Using the spin of an open shell in a 2-RDM bound: the valence electrons of the radical [AlH2]

The radical AlH₂ (SMILES [AlH2]). Bond lengths in Å: Al–H2, Al–H3 1.58. We keep 5 electrons in 6 atom-centred combinations of ROHF/def2-SVP orbitals of the doublet, and freeze the other 10. They are 1 = sp(Al→H2), 2 = s(H2), 3 = sp(Al→H3), 4 = s(H3), 5 = sp(Al), 6 = p(Al).

H = Σ h_pq E_pq + ½ Σ (pq|rs)(E_pq E_rs − δ_qr E_ps), where E_pq = a_p†a_q + b_p†b_q, and a and b annihilate up and down electrons. Our bounds are for this finite model, defined by these rounded integrals, with h_pq = h_qp, (pq|rs) = (qp|rs) = (rs|pq) and all others zero. Repulsion integrals under 4 were replaced by their mean field. All energies are in millihartree.
h11 = −1392, h22 = −1531, h33 = −1392, h44 = −1531, h55 = −1259, h66 = −1278, h12 = −264, h13 = −129, h14 = −1, h15 = −51, h23 = −1, h24 = −6, h25 = 32, h34 = −264, h35 = −51, h45 = 32
(11|11) = 387, (11|22) = 361, (11|33) = 305, (11|44) = 245, (11|55) = 290, (11|66) = 305, (22|22) = 772, (22|33) = 245, (22|44) = 197, (22|55) = 227, (22|66) = 252, (33|33) = 387, (33|44) = 361, (33|55) = 290, (33|66) = 305, (44|44) = 772, (44|55) = 227, (44|66) = 252, (55|55) = 368, (55|66) = 283, (66|66) = 312
(12|12) = 12, (13|13) = 31, (14|14) = 5, (15|15) = 28, (16|16) = 42, (23|23) = 5, (25|25) = 4, (34|34) = 12, (35|35) = 28, (36|36) = 42, (45|45) = 4, (56|56) = 28
(11|12) = 20, (11|13) = 23, (11|14) = 4, (11|15) = 16, (11|23) = −7, (11|25) = −9, (11|35) = −16, (11|45) = 7, (22|12) = 11, (22|13) = 22, (22|23) = −25, (22|25) = −24, (22|34) = −7, (22|35) = −24, (22|45) = 8, (33|13) = 23, (33|14) = −7, (33|15) = −16, (33|23) = 4, (33|25) = 7, (33|34) = 20, (33|35) = 16, (33|45) = −9, (44|12) = −7, (44|13) = 22, (44|14) = −25, (44|15) = −24, (44|25) = 8, (44|34) = 11, (44|45) = −24, (55|12) = −4, (55|13) = −11, (55|14) = 8, (55|15) = 24, (55|23) = 8, (55|25) = 4, (55|34) = −4, (55|35) = 24, (55|45) = 4, (66|13) = 18, (66|15) = 10, (66|35) = 10
(12|35) = −6, (13|14) = −5, (13|15) = −15, (13|23) = −5, (13|25) = −4, (13|35) = −15, (13|45) = −4, (14|15) = 8, (15|34) = −6, (15|35) = −4, (15|45) = 7, (16|36) = 22, (16|56) = 15, (23|35) = 8, (25|35) = 7, (36|56) = 15

How cheaply can we narrow the window on the energy E of the lowest doublet, and how much comes from its spin alone? The variational 2-RDM (two-electron reduced density matrix) lower bound, or bootstrap, is a semidefinite program. Its unknowns are the one- and two-body moments (expectation values), and it minimizes ⟨H⟩ under conditions that the true state meets. The moments that it finds, the minimizer, need not be those of any state. They can be taken real, and averaged over spin rotations and the changes of orbitals' signs that leave H unchanged. For an open shell, averaging over rotations makes the program smaller but the bound weaker. We start with the sum rules ⟨N⟩ = 5, ⟨E_pq N⟩ = 5⟨E_pq⟩ and ⟨S²⟩ = ¾, and with ⟨O†O⟩ ≥ 0 for every O that removes two electrons (the P condition), adds two (Q) or moves one (G). Our plan from the start is to take the state with Sz = S in place of the average over rotations. In the first step we compare that with some cheap conditions, and then we set a target for the gap. At each later step we try further conditions, going on to larger ones, up to a limit, if none gains much. We shortlist them by their results, and from that list keep the cheapest that meets the target, or else the cheapest that gains at least nine tenths as much as the best.

For orbital 1, say, α1 = a1†a1, β1 = b1†b1, α1′ = 1 − α1, n1 = E11, S1 is its spin, and s1 and d1 project on single and double occupation. A configuration lists the number of electrons in each orbital. The upper bound comes from a trial state, here the lowest doublet eigenvector, at −5278.006. Its main configurations, with their weights rounded down, are 111110 30.7%, 021110 15.2%, 110210 15.2%, 020210 7.5%, 112010 6.7%, 201110 6.7%. Numbers are computed in floating point unless they are called proved. Proved bounds are rounded outwards. Unproved energies and gains can be off by 1 in their last digit, as we round them so that they add up. Working uses the printed numbers, an expectation value given without working uses the unrounded moments, and a 0 may be a small number rounded.

Step 1. P, Q and G give −5285.724, which leaves a gap of 7.718. We show a few of the moments, rounded, in units of 10⁻⁴. We mostly pick ones that differ a lot from the trial state's, or that a test below depends on.
moment | meaning | trial state | minimizer
d6 | p(Al) doubly occupied | 48 | 113
n6 | electrons in p(Al) | 97 | 254
S1·S6 | spin correlation of sp(Al→H2) and p(Al) | 0 | 16
S2·S5 | spin correlation of s(H2) and sp(Al) | 119 | 67
S3·S6 | spin correlation of sp(Al→H3) and p(Al) | 0 | 16
E51 | an electron from sp(Al→H2) to sp(Al) | 1828 | 1926
E53 | an electron from sp(Al→H3) to sp(Al) | 1828 | 1926
Against the trial state, the minimizer changes the terms of H that move no electrons by −4.78. Among the others, it saves most on moving an electron from sp(Al→H2) to sp(Al) (−2.91), then an electron from sp(Al→H3) to sp(Al) (−2.91), then an electron from sp(Al→H2) to sp(Al→H3) (−1.82).

In this step we search separately for inequalities that involve the total spin, and reserve up to two numbered tests for them, even if other kinds of test promise more. To find the other numbered tests, we scan thousands of simple inequalities and equations at the minimizer, and pick a few that it breaks, favouring short ones with a large estimated gain.

(1) While p(Al) holds one electron, the other orbitals have spin 0 or 1, to make ½ in all. Then S6·S = ½(S² + S6² − (S − S6)²) is ¾ or −¼. So S6·S ≤ ¾ s6.
⟨S6·S⟩ = ⟨¾ s6 + S1·S6 + S2·S6 + S3·S6 + S4·S6 + S5·S6⟩ = ¾(27) + 16 + 3 + 16 + 3 + 8 ≈ 66
⟨¾ s6 − S6·S⟩ = ¾(27) − 66 ≈ −46, which is impossible. The trial state gives 0.

(2) The spin of sp(Al→H3) can couple to p(Al) only while that holds one electron, and S3·S6 is −¾ in a singlet and ¼ in a triplet. So S3·S6 ≤ ¼ s6.
⟨¼ s6 − S3·S6⟩ = ¼(27) − 16 = −9.25, which is impossible. The trial state gives 0.

Erdahl's T1 condition is ⟨O†O + OO†⟩ ≥ 0 for any sum O of products of three annihilators. The three-body terms cancel. T2 is like T1, but for products of a creator followed by two annihilators. Braces limit O to some orbitals. Three sets in braces give the orbitals for each of O's three factors. Doublet or quartet limits O to that spin.
A condition's cost is its number of Lagrange multipliers: one for an equation or inequality, and r(r + 1)/2 for each spin block with r rows, which makes 2034 for P, Q and G. Its least eigenvalue is that of its matrix at the current minimizer, in the moments' units, with a row for each distinct product of operators. Its gain is the rise in the bound when we add it and solve again.
Instead of averaging over rotations, we can take the member |ψ⟩ of the multiplet with Sz = S. Its up and down moments are then separate unknowns, the sum rules say that N↑ − 3, N↓ − 2 and S₊ = Σ a_p†b_p annihilate it, and each block has one change in Sz instead of one spin.
To search for good orbitals for a type of condition, we estimate the gains of many choices, solve with up to three of the most promising, and list the best. Other candidates may just take the orbitals of a numbered test. In all we solve with 16 conditions, and list 8.
condition | cost | least eigenvalue | gain
(1) alone | 1 | – | 0.169
(2) alone | 1 | – | 0.040
(1) for every choice of orbitals | 6 | – | 0.169
T2 on {3,4,5} | 423 | −21 | 0.065
T2 on {1,3,4,5}†{2}{1,2,3,5} | 484 | −53 | 0.763
T1 on {2,3,4}{2,3,5}{1,3,4,5} | 650 | −87 | 1.943
doublet T2 on {1,2,5}†{3,4}{1,3,4,5} | 666 | −63 | 1.313
P, Q and G for Sz = S | 5772 | – | 4.454
Taking Sz = S gains most in this table, but we put a low cap on the others' cost. Adding all of T1 instead would gain 4.527 at a cost of 2695. As planned, we take Sz = S from now on, and the gap falls to 3.264. We set a target of 0.3.

Step 2.
moment | meaning | trial state | minimizer
n6 | electrons in p(Al) | 97 | 189
α2 − β2 | spin density of s(H2) | 466 | 497
α5 − β5 | spin density of sp(Al) | 9151 | 9050
S2·S4 | spin correlation of s(H2) and s(H3) | −39 | 6
E51 | an electron from sp(Al→H2) to sp(Al) | 1828 | 1851

The negative eigenvalues of the whole T1 matrix, over spin orbitals, add up to −1028 in those units, with most weight on products of the orbitals 124 (6%), 234 (6%), 123 (5%) and 134 (5%). Those of T2 add up to −6437, led by 5†12 (2%), 5†34 (2%), 1†34 (2%) and 3†12 (2%).

(3) In a doublet, the spins of sp(Al→H2) and s(H2) are correlated equally along every axis, since S1·S2 − 3 S1z S2z has spin 2, which can't couple ½ to ½.
⟨S1·S2 − 3 S1z S2z⟩ = ⟨−½ α1α2 + ½ β1α2 + ½ α1β2 − a1†b2†b1a2 − ½ β1β2⟩ = −½(360) + ½(3077) + ½(2841) − 2761 − ½(52) = −8, which is impossible.

We can ask that a few orbitals have a positive reduced density matrix, with only the electron numbers and spins that the other orbitals can complete. Its higher moments are new unknowns, shared with any other condition on those orbitals. Spin-resolved P, Q and G count only the part of O|ψ⟩ whose spin equals its Sz = M ≥ 0. With O′ = [S₊, O] and O″ = [S₊, O′], its squared norm is ⟨O†O⟩ − ⟨O′†O′⟩/(2M + 2) + ⟨O″†O″⟩/(2(2M + 2)(2M + 3)). The quadrupole sum rules say that all two-body operators of spin 2 have zero expectation in a doublet.
We solve with 23 conditions, and list 12. From a long list like this one we also drop some at random, but never the best of all.
condition | cost | least eigenvalue | gain
density matrix of {5,6} | 26 | – | 0.010
quadrupole sum rules | 120 | – | 0.379
density matrix of {2,3,4} | 218 | – | 0.497
T2 on {1,3,4,5}†{3,4}{3,4} | 440 | −30 | 0.047
T1 on {1,3,4}{2,3,4}{2,3,4} | 482 | −33 | 0.261
spin-resolved Q | 786 | −22 | 0.170
spin-resolved P | 786 | −11 | 0.164
density matrices of {1,2,5}, {1,2,6}, {2,3,4} and {3,4,5} | 872 | – | 1.144
T2 on {1,3,4,5}†{4}{3,4,5} | 884 | −30 | 0.199
T2 on {1,3,4,5}†{1,3,4}{1,3,4} | 2508 | −37 | 0.191
T1 on {1,2,3,4,5} | 2660 | −72 | 1.507
spin-resolved G | 3294 | −27 | 0.503
We keep T1 on {1,2,3,4,5}, and the gap falls to 1.757.

Step 3.
moment | meaning | trial state | minimizer
d6 | p(Al) doubly occupied | 48 | 78
n6 | electrons in p(Al) | 97 | 198
α5 − β5 | spin density of sp(Al) | 9151 | 9078
α6 − β6 | spin density of p(Al) | 0 | 38
E61E63 | electrons from sp(Al→H2) to p(Al) and from sp(Al→H3) to p(Al) | −251 | −386

The negative eigenvalues of T1 add up to −328, led by 126 (12%), 346 (12%), 226 (6%) and 446 (6%). Those of T2 add up to −2411, led by 1†26 (2%), 3†46 (2%), 1†12 (2%) and 3†34 (2%).

(4) This tests the amplitude for moving an electron from sp(Al→H2) to sp(Al→H3) with the T2 operators u = b6†b1a6, v = b6†b3a6, w = b6†b2a6 and x = b6†b4a6, writing (u,v) for ⟨u†v + vu†⟩.
(u,u) = ⟨β1α6β6′ + β1′α6′β6⟩ = ⟨β6 + β1α6 − β1β6 − α6β6⟩ = 80 + 35 − 18 − 78 = 19
(v,v) = ⟨β3α6β6′ + β3′α6′β6⟩ = ⟨β6 + β3α6 − β3β6 − α6β6⟩ = 80 + 35 − 18 − 78 = 19
(w,w) = ⟨β2α6β6′ + β2′α6′β6⟩ = ⟨β6 + β2α6 − β2β6 − α6β6⟩ = 80 + 40 − 17 − 78 = 25
(x,x) = ⟨β4α6β6′ + β4′α6′β6⟩ = ⟨β6 + β4α6 − β4β6 − α6β6⟩ = 80 + 40 − 17 − 78 = 25
(u,v) = ⟨b3†b1α6 − b3†b1β6⟩ = −16 − 4 = −20
(u,w) = ⟨b2†b1α6 − b2†b1β6⟩ = 1 − (−11) = 12
(u,x) = ⟨b4†b1α6 − b4†b1β6⟩ = −1 − (−7) = 6
(v,w) = ⟨b3†b2α6 − b3†b2β6⟩ = −1 − (−7) = 6
(v,x) = ⟨b4†b3α6 − b4†b3β6⟩ = 1 − (−11) = 12
(w,x) = ⟨b4†b2α6 − b4†b2β6⟩ = −9 − 3 = −12
For O = 2u + 2v − w − x, (O,O) = 4(19) + 4(19) + 25 + 25 + 8(−20) − 4(12) − 4(6) − 4(6) − 4(12) + 2(−12) = −126, which is impossible. The trial state gives 0.

(5) In a doublet, the spins of sp(Al→H3) and s(H3) are correlated equally along every axis, since S3·S4 − 3 S3z S4z has spin 2, which can't couple ½ to ½.
⟨S3·S4 − 3 S3z S4z⟩ = ⟨−½ α3α4 + ½ β3α4 + ½ α3β4 − a3†b4†b3a4 − ½ β3β4⟩ = −½(356) + ½(3074) + ½(2839) − 2759 − ½(48) = −4.5, which is impossible.

We solve with 13 conditions, and list 10.
condition | cost | least eigenvalue | gain
(4) alone | 1 | – | 0.028
quadrupole sum rules | 120 | – | 0.343
T2 on {6}†{6}{1,2,3,4} | 176 | −18 | 0.045
density matrix of {3,4,6} | 218 | – | 0.142
T1 on {6}{2,4}{1,2,3,4,5} | 608 | −26 | 0.311
spin-resolved P | 786 | −7.5 | 0.125
spin-resolved Q | 786 | −5.4 | 0.054
density matrices of {1,2,5}, {1,2,6}, {2,3,4} and {3,4,5} | 872 | – | 0.511
T1 on {1,3,4,5,6} | 2660 | −28 | 0.262
spin-resolved G | 3294 | −5.9 | 0.167
We keep the density matrices of {1,2,5}, {1,2,6}, {2,3,4} and {3,4,5}, and the gap falls to 1.246.

Step 4.
moment | meaning | trial state | minimizer
d6 | p(Al) doubly occupied | 48 | 64
n6 | electrons in p(Al) | 97 | 160
α5 − β5 | spin density of sp(Al) | 9151 | 9106
α6 − β6 | spin density of p(Al) | 0 | 30
E31 | an electron from sp(Al→H2) to sp(Al→H3) | 1207 | 1237
Against the trial state, the minimizer changes the terms of H that move no electrons by −0.98. Among the others, it saves most on moving an electron from sp(Al→H2) to sp(Al→H3) (−0.55), then an electron from sp(Al→H3) to sp(Al) (−0.46), then an electron from sp(Al→H2) to sp(Al) (−0.38).

The negative eigenvalues of T1 add up to −188, led by 346 (13%), 126 (10%), 446 (7%) and 356 (5%). Those of T2 add up to −1295, led by 3†46 (2%), 1†34 (2%), 3†12 (2%) and 6†36 (2%).

(6) In a doublet, the spins of s(H3) and p(Al) are correlated equally along every axis, since S4·S6 − 3 S4z S6z has spin 2, which can't couple ½ to ½.
⟨S4·S6 − 3 S4z S6z⟩ = ⟨−½ α4α6 + ½ β4α6 + ½ α4β6 − a4†b6†b4a6 − ½ β4β6⟩ = −3, which is impossible.

(7) This tests the amplitude for moving an electron from sp(Al→H3) to s(H3) with the T2 operators u = b6†b1a6, v = b6†b2a6, w = b6†b3a6 and x = b6†b4a6.
(u,u) = ⟨β1α6β6′ + β1′α6′β6⟩ = ⟨β6 + β1α6 − β1β6 − α6β6⟩ = 65 + 25 − 12 − 64 = 14
(v,v) = ⟨β2α6β6′ + β2′α6′β6⟩ = ⟨β6 + β2α6 − β2β6 − α6β6⟩ = 65 + 33 − 14 − 64 = 20
(w,w) = ⟨β3α6β6′ + β3′α6′β6⟩ = ⟨β6 + β3α6 − β3β6 − α6β6⟩ = 65 + 29 − 18 − 64 = 12
(x,x) = ⟨β4α6β6′ + β4′α6′β6⟩ = ⟨β6 + β4α6 − β4β6 − α6β6⟩ = 65 + 30 − 14 − 64 = 17
(u,v) = ⟨b2†b1α6 − b2†b1β6⟩ = 13 − 6 = 7
(u,w) = ⟨b3†b1α6 − b3†b1β6⟩ = −12 − (−1) = −11
(u,x) = ⟨b4†b1α6 − b4†b1β6⟩ = −5 − (−9) = 4
(v,w) = ⟨b3†b2α6 − b3†b2β6⟩ = −10 − (−11) = 1
(v,x) = ⟨b4†b2α6 − b4†b2β6⟩ = −14 − (−3) = −11
(w,x) = ⟨b4†b3α6 − b4†b3β6⟩ = 14 − (−4) = 18
For O = u − v + w − x, (O,O) = 14 + 20 + 12 + 17 − 2(7) + 2(−11) − 2(4) − 2(1) + 2(−11) − 2(18) = −41, which is impossible. The trial state gives 0.

T2′ extends T2 by letting each of its two squares add its own single annihilators, on any of the same orbitals, to O.
We solve with 17 conditions, and list 12.
condition | cost | least eigenvalue | gain
(7) alone | 1 | – | 0.020
(7) with any coefficients | 10 | −12 | 0.026
quadrupole sum rules | 120 | – | 0.278
density matrix of {1,2,3} | 218 | – | 0.107
spin-resolved Q | 786 | −1.5 | 0.019
spin-resolved P | 786 | −6.1 | 0.100
T2′ on {1,3,6} | 1896 | −5.6 | 0.008
T2 on {3,4}†{1,2,3,4}{1,2,3,4} | 2136 | −5.2 | 0.011
T1 on {1,3,4,5,6} | 2660 | −18 | 0.135
spin-resolved G | 3294 | −5.7 | 0.126
T2 on {1,2,3,4,5}†{2,4}{1,2,3,4} | 7960 | −15 | 0.305
all of T1 | 8610 | −24 | 0.612
We keep all of T1, and the gap falls to 0.634.

Step 5.
moment | meaning | trial state | minimizer
n6 | electrons in p(Al) | 97 | 129
α5 − β5 | spin density of sp(Al) | 9151 | 9121
α6 − β6 | spin density of p(Al) | 0 | 20
S2·S5 | spin correlation of s(H2) and sp(Al) | 119 | 102
E31 | an electron from sp(Al→H2) to sp(Al→H3) | 1207 | 1227

The negative eigenvalues of T2 add up to −328, led by 1†12 (3%), 2†12 (3%), 4†34 (3%) and 5†12 (3%).

(8) In a doublet, the spins of sp(Al→H3) and sp(Al) are correlated equally along every axis, since 3 S3z S5z − S3·S5 has spin 2, which can't couple ½ to ½.
⟨3 S3z S5z − S3·S5⟩ = ⟨½ α3α5 − ½ β3α5 − ½ α3β5 + a3†b5†b3a5 + ½ β3β5⟩ = ½(3790) − ½(3933) − ½(47) + 81 + ½(19) = −4.5, which is impossible.

We solve with 12 conditions, and list 9.
condition | cost | least eigenvalue | gain
quadrupole sum rules | 120 | – | 0.089
density matrix of {1,2,4} | 218 | – | 0.060
spin-resolved P | 786 | −1.5 | 0.015
spin-resolved Q | 786 | −0.55 | 0.007
T2′ on {1,2,3} | 1896 | 1.3 | 0.000
spin-resolved G | 3294 | −2.7 | 0.045
T2 on {1,2,3,4,5}†{2,4}{1,2,3,4} | 7960 | −2.8 | 0.041
T2′ on {1,2,3,5} | 9912 | −6.8 | 0.122
T2′ on {1,2,3,4,5}†{1,2,3,4}{1,2,3,4} | 15450 | −10 | 0.298
We keep T2′ on {1,2,3,4,5}†{1,2,3,4}{1,2,3,4}, and the gap falls to 0.336.

Step 6.
moment | meaning | trial state | minimizer
n6 | electrons in p(Al) | 97 | 113
α3 − β3 | spin density of sp(Al→H3) | −42 | −33
α5 − β5 | spin density of sp(Al) | 9151 | 9131
S2·S5 | spin correlation of s(H2) and sp(Al) | 119 | 111
E53 | an electron from sp(Al→H3) to sp(Al) | 1828 | 1832

The negative eigenvalues of T2 add up to −142, led by 5†34 (4%), 5†12 (4%), 1†34 (3%) and 3†12 (3%).

condition | cost | least eigenvalue | gain
quadrupole sum rules | 120 | – | 0.046
spin-resolved P | 786 | −2.1 | 0.022
spin-resolved Q | 786 | −0.23 | 0.003
spin-resolved G | 3294 | −1.0 | 0.015
T2′ on {1,2,3,5} | 9912 | −3.2 | 0.032
T2 on {1,2,3,4,5}†{1,2,3,5}{1,2,3,5} | 13140 | −3.2 | 0.023
The last addition has raised the gain of spin-resolved P from 0.015 to 0.022. We keep the quadrupole sum rules, and the gap falls to 0.290.

That meets the target. All three spin-resolved conditions and the quadrupole sum rules, in place of our additions, would leave 2.195. Leaving out each addition in turn would lose 0.000, 0.024, 0.093, 0.255 and 0.046. So T1 on {1,2,3,4,5}, the costliest that the target can spare, could now be dropped, which would save 2660 and leave a gap of 0.290. For comparison, P, Q and G for Sz = S would leave 0.785 with all of T1 at a cost of 8610, or 0.013 with all of T2′ at a cost of 109632.

For the conditions that we kept, the Lagrange multipliers write H as a constant plus terms with nonnegative expectation values (a sum-of-squares certificate, too long to print). Rounding them and the trial state, checking in exact arithmetic and rounding the result outwards proves −5278.296 ≤ E ≤ −5278.005.
Evaluating the certificate in the trial state shows where the remaining gap is, rounded so as to add up: 0.016 in P, 0.010 in Q, 0.041 in G, 0.004 in T1 on {1,2,3,4,5}, 0.032 in the density matrices of {1,2,5}, {1,2,6}, {2,3,4} and {3,4,5}, 0.092 in all of T1 and 0.095 in T2′ on {1,2,3,4,5}†{1,2,3,4}{1,2,3,4}. The other condition has under 0.001.